Free energy of the Ising antiferromagnet on the stacked trellis lattice with two types of bond

The infinite stacked trellis lattice has sites A and B in each cell (x,y,z). With a bare letter meaning cell 0, the bonds of type 1 are the translates of A–A(1,0,0), A–B, A–B(−1,0,0), A–B(0,−1,0) and B–B(1,0,0); those of type 2 are the translates of A–A(0,0,1) and B–B(0,0,1). Each site has a spin + or −, and δᵢⱼ is 1 for equal spins and 0 otherwise. The Boltzmann weight has a factor (3/4)^δᵢⱼ for each bond of type 1 and (5/6)^δᵢⱼ for each bond of type 2. Up to a shift of the energy's zero, that is H = −ΣJσᵢσⱼ with βJ₁ = −0.144 and βJ₂ = −0.091. Z sums these weights on a box of N sites with free boundaries. Bound p = lim (ln Z)/N, which is −βf per site.

Bounds are rounded outwards (lower ones down, upper ones up). Gaps and percentages come from the printed numbers, unless stated otherwise.

The best product state found is uniform. By Gibbs–Bogoliubov, p is at least any state's entropy plus its mean log weight, here ln 2 + (5/4) ln(3/4) + (1/2) ln(5/6), so p ≥ 0.2423.

Order the sites by z, then y, then x, then letter, and write the weight as a product of one factor W per site, which depends on that site and on a few earlier ones, its shield. Summing over the last site turns its W into a number R(shield), and so on backwards, so each site multiplies Z by between min R and max R. Moving a positive factor from some sites in one W to their translates in another leaves p unchanged, and can make R more even. Each site is numbered 0, and its shield 1, 2, … is the first k of its list, but always includes those before the semicolon, with which it interacts.
A: B(−1,0,0), A(−1,0,0), B(0,−1,0), A(0,0,−1); B(1,−1,0), A(1,0,−1), B(0,0,−1), B(1,0,−1), B(2,−1,0), A(2,0,−1), A(0,1,−1), B(2,0,−1), A(1,1,−1), B(3,−1,0)
B: A, B(−1,0,0), B(0,0,−1); B(1,−1,0), B(1,0,−1), A(1,0,−1), A(0,1,−1), B(2,−1,0), A(2,0,−1), A(1,1,−1), B(2,0,−1), B(0,1,−1), B(−1,1,−1), A(−1,1,−1)
Shield states are listed up to reversing all spins.

With nothing moved, only the sites that interact with site 0 matter.
A: W = (3/4)^(δ₀₁ + δ₀₂ + δ₀₃) · (5/6)^δ₀₄, so R(++++) = 45/128 + 1 = 173/128, R(+++−) = 27/64 + 5/6 = 241/192, R(++−+) = R(+−++) = R(+−−−) = 15/32 + 3/4 = 39/32, R(++−−) = R(+−+−) = R(+−−+) = 9/16 + 5/8 = 19/16.
B: W = (3/4)^(δ₀₁ + δ₀₂) · (5/6)^δ₀₃, so R(+++) = 15/32 + 1 = 47/32, R(++−) = 9/16 + 5/6 = 67/48, R(+−+) = R(+−−) = 5/8 + 3/4 = 11/8.
Hence 19/16 × 11/8 ≤ e^(2p) ≤ 173/128 × 47/32, and 0.245 ≤ p ≤ 0.343.

At k = 3, move factors from 1,2 of B to 0,1 of A.
A: W = (3/4)^(δ₀₁ + δ₀₂ + δ₀₃) · (5/6)^δ₀₄ · (13/12)^δ₀₁, so R(++++) = 195/512 + 1 = 707/512, R(+++−) = 117/256 + 5/6 = 991/768, R(++−+) = R(+−++) = 65/128 + 3/4 = 161/128, R(++−−) = R(+−+−) = 39/64 + 5/8 = 79/64, R(+−−+) = 65/96 + 9/16 = 119/96, R(+−−−) = 13/16 + 15/32 = 41/32.
B: W = (3/4)^(δ₀₁ + δ₀₂) · (5/6)^δ₀₃ · (12/13)^δ₁₂, so R(+++) = 45/104 + 12/13 = 141/104, R(++−) = 27/52 + 10/13 = 67/52, R(+−+) = R(+−−) = 5/8 + 3/4 = 11/8.
Hence 79/64 × 67/52 ≤ e^(2p) ≤ 707/512 × 11/8, and 0.232 ≤ p ≤ 0.321.

At k = 4, move factors from 1,2 of A to 0,1 of B; 1,3 of A to 0,4 of B; 1,2 of B to 0,1 of A and 2,3 of A to 1,4 of B.
A: W = (3/4)^(δ₀₁ + δ₀₂ + δ₀₃) · (5/6)^δ₀₄ · (19/20)^δ₁₂ · (26/27)^δ₁₃ · (21/20)^δ₀₁ · (71/72)^δ₂₃, so R(++++) = 1.235, R(+++−) = 0.3996 + 0.7518 ≈ 1.151, R(++−+) = 1.180, R(++−−) = 1.155, R(+−++) = 1.196, R(+−+−) = 1.171, R(+−−+) = 1.202, R(+−−−) = 0.777 + 0.462 = 1.239.
B: W = (3/4)^(δ₀₁ + δ₀₂) · (5/6)^δ₀₃ · (20/19)^δ₀₁ · (27/26)^δ₀₄ · (20/21)^δ₁₂ · (72/71)^δ₁₄, so R(++++) = 1.461, R(+++−) = 1.459, R(++−+) = 1.399, R(++−−) = 0.564 + 0.824 = 1.388, R(+−++) = 1.453, R(+−+−) = 1.437, R(+−−+) = 0.831 + 0.634 = 1.465, R(+−−−) = 1.439.
Hence, rounding outwards, 1.151 × 1.388 ≤ e^(2p) ≤ 1.239 × 1.466, and 0.234 ≤ p ≤ 0.299.

At k = 6, move factors from 2,3 of A to 0,5 of A; 2,4 of A to 0,6 of A; 1,2 of A to 0,1 of B; 1,3 of A to 0,4 of B; 1,2 of B to 0,1 of A and 2,3 of B to 0,5 of B.
A: W = (3/4)^(δ₀₁ + δ₀₂ + δ₀₃) · (5/6)^δ₀₄ · (53/52)^(δ₀₅ − δ₂₃) · (32/31)^(δ₀₆ − δ₂₄) · (17/18)^δ₁₂ · (24/25)^δ₁₃ · (27/26)^δ₀₁. The 32 sums run from R(+++−++) = 0.410 + 0.741 = 1.151 to R(+−++−−) = 0.467 + 0.758 = 1.225.
B: W = (3/4)^(δ₀₁ + δ₀₂) · (5/6)^δ₀₃ · (18/17)^δ₀₁ · (25/24)^δ₀₄ · (26/27)^δ₁₂ · (31/30)^(δ₀₅ − δ₂₃). The 32 sums run from R(+−−−−+) = 0.769 + 0.651 = 1.420 to R(+−+−−+) = 0.662 + 0.807 = 1.469.
Hence, rounding outwards, 1.151 × 1.419 ≤ e^(2p) ≤ 1.225 × 1.470, and 0.245 ≤ p ≤ 0.295.

Next, arbitrary moved factors are optimized for each side separately, the lower one by a local search. The upper bound is then the Markov entropy decomposition, which replaces the entropy per site by that of a site given its shield. Gaps are relative to Δ = p − 0.2424, the gain over uniformly random states, which is 0.0279 at the midpoint of the best bounds.
k | shield states | p ≥ | p ≤ | gap/Δ | time
3 | 12 | 0.248 | 0.297 | 176% | 0.1 s
4 | 16 | 0.248 | 0.297 | 176% | 0.09 s
5 | 32 | 0.253 | 0.287 | 122% | 0.1 s
6 | 64 | 0.257 | 0.285 | 100% | 0.1 s
8 | 256 | 0.2664 | 0.2744 | 29% | 0.2 s
10 | 1,024 | 0.2675 | 0.2732 | 20% | 0.6 s
12 | 4,096 | 0.2684 | 0.2721 | 13% | 3 s
14 | 16,384 | 0.2691 | 0.2715 | 8.6% | 28 s

Adding B(1,−1,0) for A and B(1,0,−1) for B at k = 5 divides the gap by 1.4, while adding B(1,−1,0) for B at k = 4 doesn't change it to the digits shown. The Bethe approximation, 0.2723, lies 2.9% of Δ above the best upper bound. At k = 8, the upper bound is 0.343 with nothing moved, no better with one-site factors, 0.2747 with pairs, no better with triples and 0.2744 with four-site factors, as with all factors. Leaving one site that doesn't interact with site 0 out of a k = 8 shield raises the unrounded upper bound by these shares of Δ: for A, B(1,−1,0) 25%, A(1,0,−1) 14%, B(0,0,−1) 13%, B(1,0,−1) 1.6%; for B, B(1,−1,0) 24%, B(1,0,−1) 15%, A(1,0,−1) 13%, A(0,1,−1) 17%, B(2,−1,0) 2.5%.

The local distribution that attains the k = 14 upper bound has, uncertified, ⟨δᵢⱼ⟩ = 0.432 on type 1 and ⟨δᵢⱼ⟩ = 0.445 on type 2, against 0.500 and 0.500 in the product state. With the weight (5/6)^(δᵢⱼ) changed to w^(δᵢⱼ), w = 25/33 gives p ≤ 0.2304 and w = 11/12 gives p ≤ 0.3152. As p is convex in ln w, with slope ⟨δᵢⱼ⟩ on type 2, chords to p ≥ 0.2691 prove 0.406 ≤ ⟨δᵢⱼ⟩ ≤ 0.484, averaged over bonds of type 2.